Free energy of a lattice gas with plaquette interactions

Each site of the infinite square lattice is empty (0) or occupied (1). Every 2×2 block has Boltzmann weight 1 with no particle, just a diagonal pair, three particles or four particles; 2 with just an adjacent pair; and is otherwise forbidden. Bound κ = lim Z^(1/N), where Z sums these weights on a rectangle of N sites with free boundaries. The free energy per site is −kT ln κ.

Bounds are rounded outwards (lower ones down, upper ones up). Gaps and percentages come from the printed numbers.

Let λₙ and μₙ be the growth factors of Z per row on an open strip and on a cylinder, with rows of n sites. Building Z column by column instead uses a matrix S that is symmetric, because the weights are mirror symmetric. Rayleigh's principle for S, with half of a strip as trial vector, gives κ^(n−m) ≥ λₙ/λₘ for odd m < n, and tr Sⁿ gives κⁿ ≤ μₙ for even n (Calkin–Wilf).

Each growth factor is the top eigenvalue of a transfer matrix T. Rows equivalent under spatial symmetry form one class. Entry (i, j) sums the weights of all rows of class j that can follow one of class i. Rows that are forbidden, or that nothing can follow, are left out.

Strip of 1, on 0, 1: T = [1 1; 1 1], so λ₁ = 2.
Strip of 2, on 00, 01, 11: T = [1 0 2; 0 3 1; 2 2 1] has the characteristic factor x³ − 5x² + x + 11, so λ₂ ≈ 4.1028.
Cylinder of 2, joined both ways round, on 00, 01, 11: T = [1 0 4; 0 5 1; 4 2 1] has the characteristic factor x³ − 7x² − 7x + 77, so μ₂ ≈ 6.0567.
Strip of 3, on 000, 001, 010, 011, 101, 111: T = [1 0 0 0 0 4; 0 2 0 2 0 2; 0 0 4 4 1 1; 0 2 2 3 1 1; 0 0 1 2 4 1; 4 4 1 2 1 1] maps (27, 29, 58, 46, 42, 53) to (239, 256, 511, 407, 371, 469), so 511/58 ≤ λ₃ ≤ 239/27. Numerically, λ₃ ≈ 8.8356.
Cylinder of 3, on 000, 001, 011, 111: T = [1 0 0 8; 0 4 2 2; 0 2 6 1; 8 6 3 1] maps (4, 2, 2, 5) to (44, 22, 21, 55), so 21/2 ≤ μ₃ ≤ 55/5. Numerically, μ₃ ≈ 10.915.
Strip of 4, on 0000, 0001, 0010, 0011, 0101, 0110, 0111, 1001, 1011, 1111: T = [1 0 0 0 0 0 0 0 0 8; 0 2 0 0 0 0 4 0 0 4; 0 0 4 2 0 0 4 0 2 2; 0 0 2 6 0 0 2 0 2 2; 0 0 0 0 9 2 3 0 5 1; 0 0 0 0 4 4 4 2 2 1; 0 4 4 2 3 2 3 2 2 1; 0 0 0 0 0 2 4 4 0 2; 0 0 2 2 5 1 2 0 5 1; 8 8 4 4 2 1 2 2 2 1] maps (19, 18, 22, 20, 37, 29, 33, 19, 30, 42) to (355, 336, 404, 374, 682, 536, 608, 350, 556, 773), so 404/22 ≤ λ₄ ≤ 374/20. Numerically, λ₄ ≈ 18.477.
Cylinder of 4, on 0000, 0001, 0011, 0101, 0111, 1111: T = [1 0 0 0 0 16; 0 4 0 0 4 4; 0 0 8 0 4 2; 0 0 0 17 10 1; 0 4 4 5 7 1; 16 16 8 2 4 1] maps (28, 12, 10, 36, 19, 39) to (652, 280, 234, 841, 440, 907), so 440/19 ≤ μ₄ ≤ 234/10. Numerically, μ₄ ≈ 23.291.
Cylinder of 6, on 000000, 000001, 000011, 000101, 000111, 001001, 001011, 001111, 010101, 010111, 011011, 011111, 111111: T = [1 0 0 0 0 0 0 0 0 0 0 0 64; 0 4 0 0 0 0 0 0 0 0 0 16 16; 0 0 4 0 0 0 0 16 0 0 0 16 8; 0 0 0 16 4 0 0 0 0 4 0 24 4; 0 0 0 4 20 0 0 16 0 4 0 12 4; 0 0 0 0 0 16 0 16 0 0 4 8 4; 0 0 0 0 0 0 24 8 0 10 2 14 2; 0 0 16 0 16 8 16 16 0 4 2 8 2; 0 0 0 0 0 0 0 0 65 51 12 15 1; 0 0 0 4 4 0 20 4 17 27 9 12 1; 0 0 0 0 0 4 8 4 8 18 18 12 1; 0 16 16 24 12 4 28 8 5 12 6 9 1; 64 96 48 24 24 12 24 12 2 6 3 6 1] maps (29, 10, 8, 8, 8, 6, 8, 9, 41, 18, 13, 16, 44) to (2845, 1000, 784, 792, 776, 596, 782, 890, 4023, 1796, 1246, 1583, 4325), so 1246/13 ≤ μ₆ ≤ 1000/10. Numerically, μ₆ ≈ 98.496.

Each eigenvalue lies between a Rayleigh quotient and the largest ratio (Tv)ᵢ/vᵢ of a positive vector (Collatz–Wielandt), and what follows uses those enclosures unrounded, or the exact values. The table skips some odd n, takes the best m, and gives the least gap so far in ln κ over the estimated entropy, Δ ≈ 0.37 per site.
n | m | κ ≥ | κ ≤ | gap/Δ | time
2 | 1 | 2.0513 | 2.4611 | 49% | <0.01 s
3 | 1 | 2.1018 | – | 43% | <0.01 s
4 | 1 | 2.0982 | 2.1969 | 12% | <0.01 s
5 | 3 | 2.1173 | – | 10% | <0.01 s
6 | 3 | 2.1131 | 2.1491 | 4.0% | <0.01 s
8 | 5 | 2.1178 | 2.1347 | 2.1% | <0.01 s
10 | 5 | 2.1204 | 2.1291 | 1.1% | 0.01 s
12 | 7 | 2.1217 | 2.1265 | 0.61% | 0.05 s
14 | 9 | 2.1225 | 2.1253 | 0.36% | 0.2 s
15 | 13 | 2.1234 | – | 0.24% | 0.2 s
16 | 11 | 2.1229 | 2.1247 | 0.17% | 1 s

Parity matters here: λ₃/λ₂ = 2.154 exceeds κ.

Altogether 2.1234 ≤ κ ≤ 2.1247, so 0.75301 ≤ ln κ ≤ 0.75364. Averaging each interaction independently, like Pauling, gives κ ≈ 2 = 2.0000, whose logarithm lies 16% of Δ below the lower bound.